The Hartree–Fock weight in AlI, from energy moments

AlI has a bond of 2.58 Å, with z pointing from Al to I. Ĥ is the Coulomb Hamiltonian of 10 electrons (28 more are frozen) in 8 orbitals: 7σ² 8σ² 4π⁴ 9σ² of Hartree–Fock (RHF) in def2-TZVP (whose core potential replaces a further 28 electrons, not counted in the labels), and the span of their 3 most occupied MP2 natural virtuals. Its rounded integrals define a finite-basis problem, not the continuum one. Energies are in mEh, with totals counted from E(RHF) = −538.638 Eh. The Fock levels are 7σ −872, 8σ −478, 4π −369, 9σ −319, 5π 181 and 10σ 283. Percentages are uncertified weights of vectors in excitations i → a of the RHF determinant (only the largest are listed).

ψ is the lowest of 328 ¹A₁ states (in C₂v), with energy E₀. Bound w = |⟨Φ|ψ⟩|², for the RHF determinant Φ, from its Lanczos coefficients a_k (diagonal) and b_k, which encode its energy moments, and a sharp floor under the second level. Bounds are rounded outwards. Widths are taken from the printed bounds; other table entries, intermediate steps and diagnostics use unrounded values.

As exceptions, (V/D)², the share of the variance and the share of the slack come from the printed numbers.

The second ¹A₁ level (96% 4π → 5π), rounded down, is β = 268. A verified Cholesky factorization of Ĥ − β plus a rank-one term proves that only ψ lies below it (this step needs the whole matrix, and is not timed below). So w is Φ's whole weight below 268. These are the heaviest excitations in ψ, each with the norm V and mean energy D of its part of ĤΦ, and the first-order weight (V/D)² (all uncertified):
excitation | coupling V | energy D | (V/D)² | weight in ψ
4π² → 5π² | 87 | 851 | 0.010 | 0.0078
8σ 4π → 5π 10σ | 101 | 986 | 0.010 | 0.0071
4π 9σ → 5π 10σ | 74 | 799 | 0.0086 | 0.0057
8σ² → 5π² | 65 | 872 | 0.0056 | 0.0043
8σ² → 10σ² | 65 | 1028 | 0.0040 | 0.0027

Their V² make up 81% of the variance, b₁² = 197.32². With a₁ = 0, Cantelli's inequality gives w ≥ 268²/(268² + 197.32²) ≈ 0.648. Next, a₂ = 1144.35, so the Ritz values are 572.175 ∓ √(572.175² + 197.32²) = −33.07 and 1177.42. As E₀ is below the first, averaging (Ĥ − 1177.42)² in Φ gives w ≤ (197.32² + 1177.42²)/1210.49² ≈ 0.973 (Gauss). For the other side, the pivots of the Lanczos matrix minus β start from d₁ = −268, with d₂ = 1144.35 − 268 + 197.32²/268 = 1021.6. Closing the chain with a* = β + b₂²/d₂ = 268 + 431.41²/1021.6 = 450.2 makes β an eigenvalue, with the levels −47.6, 268 and 1374.1 (Gauss–Radau) and the lowest eigenvector (1, −0.2412, 0.2090). No spectrum with these moments has less weight below β (Chebyshev–Markov–Stieltjes), so w ≥ 1/(1 + 0.2412² + 0.2090²) ≈ 0.907.

Repeating this for 9 steps (0.7 ms to find a_k and b_k), the lowest levels also enclose E₀ (Lehmann, Ritz). The last column uses the uncertified w = 0.96456:
k | a_k | b_k | d_k | a* | E₀ ≥ | E₀ ≤ | w ≥ | w ≤ | width/(1 − w)
1 | 0 | 197 | −268 | 123 | −145.3 | 0 | 0.648 | 1 | 9.9
2 | 1144 | 431 | 1022 | 450 | −47.6 | −33.0 | 0.907 | 0.973 | 1.9
3 | 2000 | 723 | 1550 | 606 | −37.8 | −35.7 | 0.955 | 0.967 | 0.34
4 | 2348 | 1093 | 1742 | 953 | −36.60 | −36.11 | 0.9624 | 0.9657 | 0.093
5 | 2240 | 1141 | 1286 | 1280 | −36.40 | −36.23 | 0.9638 | 0.9652 | 0.040
6 | 2591 | 1047 | 1311 | 1104 | −36.334 | −36.282 | 0.96434 | 0.96483 | 0.014
7 | 2127 | 1044 | 1023 | 1333 | −36.319 | −36.300 | 0.96448 | 0.96469 | 0.0059
8 | 2162 | 915 | 830 | 1277 | −36.3147 | −36.3086 | 0.964529 | 0.964608 | 0.0022
9 | 2248 | 959 | 971 | 1214 | −36.3132 | −36.3112 | 0.964548 | 0.964577 | 0.00082

At k = 3, 80% of the slack is in the lower bound, whose spectrum puts 0.016 at 268. The true second level has no weight, and the heaviest excited levels have 0.0052 at 907 (23% 8σ 4π → 5π 10σ), 0.0036 at 1016 (34% 4π 9σ² → 5π 10σ²) and 0.0057 at 1056 (22% 8σ² → 10σ²), uncertified. Lowering β to 116 or 25 would leave w ≥ 0.930 or 0.801. Knowing E₀ = −36.31 would give Eckart's w ≥ 268/304.31 ≈ 0.880, and Gordon's w ≤ 1/(1 + (36.31/197.32)²) ≈ 0.968, and then [0.9572, 0.9653] at k = 2, [0.9635, 0.9649] at k = 3 and [0.96430, 0.96468] at k = 4.

Varying Al–I, with new orbitals each time:
Al–I | b₁ | a₂ | b₂ | β | w ≥ (Cantelli) | w at k = 2 | w later | heaviest excitation
2.20 Å | 208 | 1243 | 454 | 284 | 0.650 | [0.912, 0.975] | [0.9625, 0.9667] at k = 4 | 0.90% 4π² → 5π²
2.58 Å | 197 | 1144 | 431 | 268 | 0.648 | [0.907, 0.973] | [0.9624, 0.9657] at k = 4 | 0.78% 4π² → 5π²
3.00 Å | 186 | 1080 | 429 | 272 | 0.682 | [0.909, 0.973] | [0.9621, 0.9653] at k = 4 | 0.93% 4π 9σ → 10σ 5π
3.50 Å | 178 | 1069 | 438 | 236 | 0.637 | [0.897, 0.975] | [0.9626, 0.9650] at k = 5 | 0.99% 9σ 4π → 10σ 5π
4.10 Å | 179 | 1132 | 441 | 191 | 0.532 | [0.878, 0.977] | [0.9615, 0.9661] at k = 5 | 1.1% 9σ² → 10σ²